Testing eleven moments of two boson modes

The a are boson annihilation operators. Does any state have these means?
  (a) ⟨a₁†a₁⟩ = 0.36, ⟨a₂†a₁⟩ = 0.16, ⟨a₂†a₂⟩ = 0.94, ⟨a₂†a₂³⟩ = 0, ⟨a₂†²a₁⟩ = −0.32, ⟨a₂†³a₁⟩ = 0.2, ⟨a₁†a₁a₂⟩ = 0.08, ⟨a₂†a₁a₂⟩ = −0.18, ⟨a₂†²a₂²⟩ = 0.44, ⟨a₂†²a₁a₂⟩ = −0.16, ⟨a₁†a₂†a₁a₂⟩ = 0.04
  (b) ⟨a₁†a₁⟩ = 0.9, ⟨a₂†a₁⟩ = −0.05, ⟨a₂†a₂⟩ = 0.9, ⟨a₂†a₂³⟩ = 0, ⟨a₂†²a₁⟩ = −0.2, ⟨a₂†³a₁⟩ = 0, ⟨a₁†a₁a₂⟩ = −0.05, ⟨a₂†a₁a₂⟩ = 0.05, ⟨a₂†²a₂²⟩ = 0.8, ⟨a₂†²a₁a₂⟩ = 0.2, ⟨a₁†a₂†a₁a₂⟩ = 0.05
  (c) ⟨a₁†a₁⟩ = 0.46, ⟨a₂†a₁⟩ = −0.36, ⟨a₂†a₂⟩ = 0.5, ⟨a₂†a₂³⟩ = 0, ⟨a₂†²a₁⟩ = −0.2, ⟨a₂†³a₁⟩ = 0, ⟨a₁†a₁a₂⟩ = 0.18, ⟨a₂†a₁a₂⟩ = 0.24, ⟨a₂†²a₂²⟩ = 0.1, ⟨a₂†²a₁a₂⟩ = 0, ⟨a₁†a₂†a₁a₂⟩ = 0.22
  (d) ⟨a₁†a₁⟩ = 0.9, ⟨a₂†a₁⟩ = 0.2, ⟨a₂†a₂⟩ = 0.45, ⟨a₂†a₂³⟩ = 0, ⟨a₂†²a₁⟩ = 0.1, ⟨a₂†³a₁⟩ = 0, ⟨a₁†a₁a₂⟩ = −0.05, ⟨a₂†a₁a₂⟩ = −0.1, ⟨a₂†²a₂²⟩ = 0.2, ⟨a₂†²a₁a₂⟩ = −0.1, ⟨a₁†a₂†a₁a₂⟩ = 0.05

(a) For A = x₁·a₁ + x₂·a₂†a₁ + x₃·a₂†a₂ + x₄·a₂² with real x, every state has ⟨A†A⟩ = xᵀMx ≥ 0. Here Mᵢⱼ is the real part of ⟨Oᵢ†Oⱼ⟩, for the operators O in A. The given means are real, so the adjoint of each operator has the same mean:
  M₁₁ = ⟨a₁†a₁⟩; M₁₂ = ⟨a₁†a₁a₂⟩; M₁₃ = ⟨a₂†a₁a₂⟩; M₁₄ = ⟨a₂†²a₁⟩
  M₂₂ = ⟨a₁†a₁⟩ + ⟨a₁†a₂†a₁a₂⟩; M₂₃ = ⟨a₂†a₁⟩ + ⟨a₂†²a₁a₂⟩; M₂₄ = ⟨a₂†³a₁⟩
  M₃₃ = ⟨a₂†a₂⟩ + ⟨a₂†²a₂²⟩; M₃₄ = ⟨a₂†a₂³⟩
  M₄₄ = ⟨a₂†²a₂²⟩
With the given numbers, M = [[0.36, 0.08, −0.18, −0.32], [0.08, 0.4, 0, 0.2], [−0.18, 0, 1.38, 0], [−0.32, 0.2, 0, 0.44]]. No principal 2 × 2 minor is negative. Completing squares,
  50xᵀMx = (3/23)(−3x₁ + 23x₃)² + (1/5)(2x₁ + 10x₂ + 5x₄)² + (1/17)(−18x₁ + 17x₄)² − (5929/1955)x₁².

The squared forms are independent, so a negative coefficient makes xᵀMx negative for some x, and no state has these means. For example, A = 2a₁ − a₂†a₁ + 2a₂² demands 5⟨a₁†a₁⟩ + 8⟨a₂†²a₁⟩ − 4⟨a₁†a₁a₂⟩ − 4⟨a₂†³a₁⟩ + ⟨a₁†a₂†a₁a₂⟩ + 4⟨a₂†²a₂²⟩ ≥ 0, but 5·0.36 + 8·(−0.32) − 4·0.08 − 4·0.2 + 0.04 + 4·0.44 = −0.08.

(b) With the given numbers, M = [[0.9, −0.05, 0.05, −0.2], [−0.05, 0.95, 0.15, 0], [0.05, 0.15, 1.7, 0], [−0.2, 0, 0, 0.8]]. Completing squares,
  20xᵀMx = (−x₁ + 4x₄)² + (1/17)(17x₁ − x₂ + x₃)² + (2/2737)(161x₂ + 26x₃)² + (5385/161)x₃².

No square has a negative coefficient, which proves nothing by itself. But the means are those of (1 − a₁† + a₂† + a₁†a₂† − 2a₁†² + 2a₂†²)|0⟩, of squared norm 20.

(c) With the given numbers, M = [[0.46, 0.18, 0.24, −0.2], [0.18, 0.68, −0.36, 0], [0.24, −0.36, 0.6, 0], [−0.2, 0, 0, 0.1]]. Completing squares,
  50xᵀMx = 5(−2x₁ + x₄)² + 3(x₁ + 3x₂ + 4x₃)² + (1/7)(7x₂ − 54x₃)² − (3042/7)x₃².

No state has these means: A = a₁ − a₂†a₁ + 2a₂² − a₂†a₂ demands 2⟨a₂†a₁⟩ + 2⟨a₁†a₁⟩ + ⟨a₂†a₂⟩ − 2⟨a₂†a₁a₂⟩ + 4⟨a₂†²a₁⟩ − 2⟨a₁†a₁a₂⟩ + 2⟨a₂†²a₁a₂⟩ − 4⟨a₂†³a₁⟩ + ⟨a₁†a₂†a₁a₂⟩ − 4⟨a₂†a₂³⟩ + 5⟨a₂†²a₂²⟩ ≥ 0, but 2·(−0.36) + 2·0.46 + 0.5 − 2·0.24 + 4·(−0.2) − 2·0.18 + 0.22 + 5·0.1 = −0.22.

(d) With the given numbers, M = [[0.9, −0.05, −0.1, 0.1], [−0.05, 0.95, 0.1, 0], [−0.1, 0.1, 0.65, 0], [0.1, 0, 0, 0.2]]. Completing squares,
  20xᵀMx = (x₁ + 2x₄)² + (1/13)(−2x₁ + 2x₂ + 13x₃)² + (1/39)(−x₁ + 27x₂)² + (50/3)x₁².

The means pass, and are those of (−2 + a₁† + 2a₂† − a₁†a₂† − 2a₁†² + a₂†²)|0⟩, of squared norm 20.